Entropy of a five-state model with exclusions up to second neighbours on the square lattice

Each site of the infinite square lattice is in one of the states a, b, c, d, e. Horizontal, vertical and diagonal neighbours may not form the pairs be, ce or dd, in either order. All allowed configurations have weight 1. Bound κ = lim Z^(1/N), where Z sums these weights on a rectangle of N sites with free boundaries. The entropy per site is ln κ.

Bounds are rounded outwards (lower ones down, upper ones up), and the gaps between them come from the printed numbers.

Let λₙ and μₙ be the growth factors of Z per row on an open strip and on a cylinder, with rows of n sites. Building Z column by column instead uses a matrix S that is symmetric, because the weights are mirror symmetric. Rayleigh's principle for S, with half of a strip as trial vector, gives κ^(n−m) ≥ λₙ/λₘ for odd m < n, and tr Sⁿ gives κⁿ ≤ μₙ for even n (Calkin–Wilf).

Each growth factor is the top eigenvalue of a transfer matrix T. Rows equivalent under spatial symmetry or exchanging b with c form one class, as do those joined by a slash, which continue alike. Entry (i, j) sums the weights of all rows of class j that can follow one of class i. Rows that are forbidden, or that nothing can follow, are left out.

Strip of 1, on a, b, d, e: T = [1 2 1 1; 1 2 1 0; 1 2 0 1; 1 0 1 1] has the characteristic factor x⁴ − 4x³ − 2x² + 6x + 2, so λ₁ ≈ 4.1020.
Strip of 2, on aa, ab/bb/bc, ad, ae/ee, bd, de: T = [1 8 2 3 4 2; 1 8 2 0 4 0; 1 8 0 3 0 0; 1 0 2 3 0 2; 1 8 0 0 0 0; 1 0 0 3 0 0] maps (8, 7, 5, 2, 5, 1) to (102, 94, 70, 26, 64, 14), so 102/8 ≤ λ₂ ≤ 14. Numerically, λ₂ ≈ 13.306. Closing it changes nothing, so μ₂ = λ₂.
Strip of 3, on aaa, aab, aad, aae, aba/abb/abc/bab/bac/bbb/bbc/bcb, abd/bbd/bcd, ada/dad, adb, ade, aea/aee/eae/eee, aed/dee, bad, bae, bdb/bdc/dbd, bde, dae, ded/ede: T = [1 4 2 2 22 12 2 4 2 5 4 4 4 6 4 2 2; 1 4 2 1 22 12 2 4 1 0 0 4 2 6 2 1 0; 1 4 1 2 22 6 0 0 0 5 2 2 4 0 0 1 0; 1 2 2 2 0 0 2 2 2 5 4 2 2 0 2 2 2; 1 4 2 0 22 12 2 4 0 0 0 4 0 6 0 0 0; 1 4 1 0 22 6 0 0 0 0 0 2 0 0 0 0 0; 1 4 0 2 22 0 0 0 0 5 0 0 4 0 0 0 0; 1 4 0 1 22 0 0 0 0 0 0 0 2 0 0 0 0; 1 2 0 2 0 0 0 0 0 5 0 0 2 0 0 0 0; 1 0 2 2 0 0 2 0 2 5 4 0 0 0 0 2 2; 1 0 1 2 0 0 0 0 0 5 2 0 0 0 0 1 0; 1 4 1 1 22 6 0 0 0 0 0 2 2 0 0 1 0; 1 2 2 1 0 0 2 2 1 0 0 2 2 0 2 1 0; 1 4 0 0 22 0 0 0 0 0 0 0 0 0 0 0 0; 1 2 0 1 0 0 0 0 0 0 0 0 2 0 0 0 0; 1 2 1 2 0 0 0 0 0 5 2 2 2 0 0 1 0; 1 0 0 2 0 0 0 0 0 5 0 0 0 0 0 0 0] maps (284, 273, 202, 62, 267, 190, 164, 157, 26, 32, 18, 195, 54, 153, 21, 40, 12) to (13400, 12866, 9558, 2928, 12588, 8982, 7750, 7420, 1222, 1528, 846, 9192, 2544, 7250, 1000, 1890, 568), so 1222/26 ≤ λ₃ ≤ 1528/32. Numerically, λ₃ ≈ 47.187.
Cylinder of 3, on aaa, aab/abb/abc/bbb/bbc, aad, aae/aee/eee, abd/bbd/bcd, ade/dee: T = [1 26 3 7 24 9; 1 26 3 0 24 0; 1 26 0 7 0 0; 1 0 3 7 0 9; 1 26 0 0 0 0; 1 0 0 7 0 0] maps (299, 293, 185, 26, 181, 11) to (13097, 12816, 8099, 1135, 7917, 481), so 1135/26 ≤ μ₃ ≤ 13097/299. Numerically, μ₃ ≈ 43.743.

Each eigenvalue lies between a Rayleigh quotient and the largest ratio (Tv)ᵢ/vᵢ of a positive vector (Collatz–Wielandt), and what follows uses those enclosures unrounded, or the exact values. The table takes the best m, and gives the least gap so far in ln κ over the entropy, Δ ≈ 1.26 per site. The time at n = 5 includes finding μ₅.
n | m | κ ≥ | κ ≤ | gap/Δ | time
2 | 1 | 3.2437 | 3.6478 | 9.3% | <0.01 s
3 | 1 | 3.3916 | – | 5.8% | <0.01 s
4 | 3 | 3.5263 | 3.5427 | 0.37% | 0.02 s
5 | 3 | 3.5339 | – | 0.20% | 0.07 s
6 | 5 | 3.5374 | 3.5390 | 0.036% | 0.6 s
7 | 5 | 3.53827 | – | 0.016% | 0.7 s
8 | 7 | 3.538532 | 3.538702 | 0.0038% | 17 s

Parity matters here: λ₃/λ₂ = 3.5463 exceeds κ and μ₃^(1/3) = 3.523 is below κ. The trial vector may also weight the states a, b, c, d, e along each side of the strip: (3, 3, 3, 2, 0) lifts √(λ₃/λ₁) from 3.39167 to 3.53777, and (3, 5, 1, 2, 0) lifts √(λ₅/λ₃) from 3.533979 to 3.538649.

Altogether 3.538649 ≤ κ ≤ 3.538702, so 1.263745 ≤ ln κ ≤ 1.263760. With activities exp(∓0.02) for state a, μ₈ gives κ ≤ 3.517590 and κ ≤ 3.560237. By convexity, with κ ≥ 3.538649, its share ρ of the sites obeys 0.2984 ≤ ρ ≤ 0.3042.